Moment hierarchy for the spin-1/2 Heisenberg model on a bond-depleted body-centred cubic lattice, J = (1, 1, 1, 1)

Spins 1/2 sit on an infinite body-centred cubic lattice with 1/8 of its bonds removed. Its 3D cell has two sites (A1, A2), and A2(1,1,0) is A2 shifted by (1,1,0) cells. Each cell's seven bonds form four symmetry classes:
class 1, J₁ = 1: A1–A2(1,1,0) (making dimers)
class 2, J₂ = 1: A1–A2(0,0,−1) (making dimers)
class 3, J₃ = 1: A1–A1(1,0,0), A1–A1(0,1,0), A2–A2(1,0,0), A2–A2(0,1,0) (making sheets)
class 4, J₄ = 1: A1–A2 (making dimers)
H = Σ J Sᵢ·Sⱼ counts each bond once, with ħ = 1. Bound the ground-state energy per site, e.

Bounds and proved ranges are rounded outwards (lower ends down, upper ends up), and a tiny safety margin can shift even round values. Gaps and percentages come from the printed numbers.

Let c₁, c₂, c₃, c₄ be the means of ⟨S·S⟩ over each class. Then e = 0.5 c₁ + 0.5 c₂ + 2c₃ + 0.5 c₄. Squares give a first bound. Their four-spin terms cancel by S×S = iS, and an unbonded pair is given its extreme S·S.
Let S be A1's spin, and L₁ the spin of A2(1,1,0), L₂ the spin of A2(0,0,−1), L₃ the sum over A1(1,0,0), A1(−1,0,0), A1(0,1,0), A1(0,−1,0) and L₄ the spin of A2. For U = −4.5 S − 0.5 L₁ − 0.5 L₂ − 0.5 L₃ − 0.5 L₄ + iS×(L₁ + L₂ + L₃ + L₄) and V = 2.2 + S·(L₁ + L₂ + L₃ + L₄),
  0 ≤ U†·U + V² = 20.0275 + 15.9 S·L₁ + 15.9 S·L₂ + 15.9 S·L₃ + 15.9 S·L₄ + L₁² + 2L₁·L₂ + 2L₁·L₃ + 2L₁·L₄ + L₂² + 2L₂·L₃ + 2L₂·L₄ + L₃² + 2L₃·L₄ + L₄².
On average S·L₁ = c₁, S·L₂ = c₂, S·L₃ = 4c₃, S·L₄ = c₄, L₁² = 0.75, L₁·L₂ ≤ 0.25, L₁·L₃ ≤ 1, L₁·L₄ ≤ 0.25, L₂² = 0.75, L₂·L₃ ≤ 1, L₂·L₄ ≤ 0.25, L₃² ≤ 6, L₃·L₄ ≤ 1 and L₄² = 0.75, so 15.9 c₁ + 15.9 c₂ + 63.6 c₃ + 15.9 c₄ ≥ −35.7775.
Multiplying by 0.03145 gives e ≥ −1.12521 + R, with the remainder R = −0.00006 c₁ − 0.00006 c₂ − 0.00022 c₃ − 0.00006 c₄ (rounded away from zero). Since c₁ ≤ 1/4, c₂ ≤ 1/4, c₃ ≤ 1/4 and c₄ ≤ 1/4, R ≥ −0.0001. So e ≥ −1.1254.

Any state bounds e from above. These repeat a unit along the given cell vectors, perhaps with commuting or disjoint gates on top, so that interval arithmetic can evaluate them on the infinite lattice.
optimized unit | repeated by | e ≤
four unentangled spins | (1,1,0) (1,−1,0) (0,0,1) | −0.875 + 10⁻⁶
four spins with 14 commuting gates exp(−iθSᶻSᶻ), one a bond, in local axes | (1,1,0) (1,−1,0) (0,0,1) | −1.0085
one 16-site cluster | (2,2,0) (1,−1,1) (1,−1,−1) | −0.9540
one 16-site cluster joined by four 4-site gates | (2,2,0) (1,−1,1) (1,−1,−1) | −0.9897

The matrix ⟨P†Q⟩ over any list of operators is positive semidefinite in every state. A ground state averaged over symmetries keeps its energy, so entries can be equated under translations and 4 point operations, and many vanish or coincide by spin symmetries and time reversal. Optimizing over the remaining entries, or moments, is a semidefinite program, whose dual certificate is verified in interval arithmetic. The list is centred on A1, with 1 included, and reach is the sum of an operator's sites' distances from the centre, in bonds. For example, with A1, A2(1,1,0), A2(0,0,−1) as sites 0 to 2, the matrix's real part, summed over components, includes
P \ Q | S₀ | S₁ | S₂ | iS₀×S₁ | iS₀×S₂
S₀ | 3/4 | c₁ | c₂ | −c₁ | −c₂
S₁ | c₁ | 3/4 | ⟨S₁·S₂⟩ | c₁ | 0
S₂ | c₂ | ⟨S₁·S₂⟩ | 3/4 | 0 | c₂
iS₀×S₁ | −c₁ | c₁ | 0 | 3/8 − (1/2)c₁ | (1/2)⟨S₁·S₂⟩
iS₀×S₂ | −c₂ | 0 | c₂ | (1/2)⟨S₁·S₂⟩ | 3/8 − (1/2)c₂

rung | operators added (how many) | moments | e ≥ | relative gap to −1.0085 | uncertified c₁, c₂, c₃, c₄ | seconds
1 | Sᵢ to reach 1 (8) | 14 | −2.6251 | 160% | −0.750, −0.750, −0.750, −0.750 | <0.1
2 | Sᵢ to reach 2 (30) | 70 | −2.6251 | 160% | −0.750, −0.750, −0.750, −0.750 | <0.1
3 | Sᵢ·Sⱼ on bonds to reach 1 (7) | 70 | −1.6457 | 63% | −0.470, −0.470, −0.470, −0.470 | <0.1
4 | Sᵢ×Sⱼ on bonds to reach 1 (7) | 70 | −1.1321 | 12% | −0.323, −0.323, −0.323, −0.323 | <0.1
5 | rank-2 SᵢSⱼ on bonds to reach 1 (7) | 70 | −1.1321 | 12% | −0.323, −0.323, −0.323, −0.323 | <0.1
6 | products of spins two steps apart to reach 2 (129) | 752 | −1.0815 | 7.2% | −0.311, −0.305, −0.309, −0.311 | 0.5
7 | three-spin products to reach 2 (84) | 752 | −1.0815 | 7.2% | −0.311, −0.305, −0.309, −0.311 | 1
8 | Sᵢ to reach 3 (77); Sᵢ·Sⱼ on bonds to reach 3 (49); Sᵢ×Sⱼ on bonds to reach 3 (49); rank-2 SᵢSⱼ on bonds to reach 3 (49) | 3403 | −1.0566 | 4.8% | −0.305, −0.296, −0.302, −0.305 | 18
Rank 2 is the symmetric traceless part of the tensor product, and pairs two steps apart get all three products. Three-spin products live on connected triples, as Sᵢ(Sⱼ·Sₖ) and Sᵢ·(Sⱼ×Sₖ). The levels of a seven-arm star require c₁ + c₂ + 4c₃ + c₄ ≥ −2.25, but rungs 1, 2, 3, 4 and 5 have −5.250, −5.250, −3.290, −2.261 and −2.261. Rung 6 has −2.163.

Starting from rung 7's −1.0815, each group of operators is either dropped or extended by one shell, and the extensions' gains were used to choose rung 8:
operators | e ≥ if dropped | next reach (how many) | moments | e ≥ if extended
Sᵢ | −1.0816 | 3 (77) | 2410 | −1.0625
Sᵢ·Sⱼ on bonds | −1.0815 | 3 (49) | 1434 | −1.0815
Sᵢ×Sⱼ on bonds | −1.0815 | 3 (49) | 2058 | −1.0640
rank-2 SᵢSⱼ on bonds | −1.0815 | 3 (49) | 2638 | −1.0815
products of spins two steps apart | −1.1251 | not run | – | –
three-spin products | −1.0815 | 3 (252) | 2638 | −1.0642
Dropping products of spins two steps apart costs most, 0.0436 or 60% of that rung's gap. Of the extensions that were run, that of Sᵢ gains most, 0.019 or 26% of that rung's gap. Adding Sᵢ·Sⱼ on bonds gained 0.9794 at first, but none of that is lost by dropping them now.

Rung 8 raises the −1.1254 worked out above to −1.0566, with a separate certificate that isn't printed. So −1.0566 ≤ e ≤ −1.0085, which is 0.1335 to 0.1816 below the unentangled state's −0.875. Quantum Monte Carlo on 1200 sites at temperature 1/40 gives an uncertified −1.0276 ± 0.0001, 60% of the way from the lower bound to the upper. Minimizing and maximizing a mean under rung 7 and e ≤ −1.0085 bounds it too.
symmetry-averaged mean | rung 8, uncertified | best trial state | proved range
c₁ | −0.305 | −0.288 | −0.484 to −0.124
c₂ | −0.296 | −0.288 | −0.481 to −0.086
c₃ | −0.302 | −0.288 | not run
c₄ | −0.305 | −0.288 | −0.484 to −0.124
S·S on A1–A2(1,0,0) (2 steps) | 0.233 | not run | ≥ 0.117
S·S on A1–A1(1,1,0) (2 steps) | 0.227 | not run | ≥ 0.090
S·S on A1–A2(1,1,−1) (3 steps) | −0.218 | not run | −0.511 to 0.235
S·S on A1–A1(1,0,1) (3 steps) | −0.217 | not run | not run
S·S on A1–A2(2,1,−1) (4 steps) | 0.223 | not run | not run

At other values of J₄, rung 7 and a state with commuting gates, its repeating unit and angles chosen afresh for each row, give these bounds, beside the rung's uncertified means:
J₄ | e ≥ | e ≤ | relative gap | c₁ | c₂ | c₃ | c₄ | S·S on A1–A2(1,0,0)
0.25 | −0.9803 | −0.9119 | 7.5% | −0.32 | −0.32 | −0.32 | −0.23 | 0.23
0.5 | −1.0105 | −0.9415 | 7.3% | −0.32 | −0.31 | −0.32 | −0.26 | 0.23
0.75 | −1.0443 | −0.9737 | 7.3% | −0.31 | −0.31 | −0.31 | −0.28 | 0.23
1.25 | −1.1221 | −1.0458 | 7.3% | −0.31 | −0.30 | −0.30 | −0.34 | 0.24
1.5 | −1.1659 | −1.0857 | 7.4% | −0.30 | −0.29 | −0.30 | −0.36 | 0.24
2 | −1.2630 | −1.1733 | 7.6% | −0.29 | −0.28 | −0.28 | −0.41 | 0.23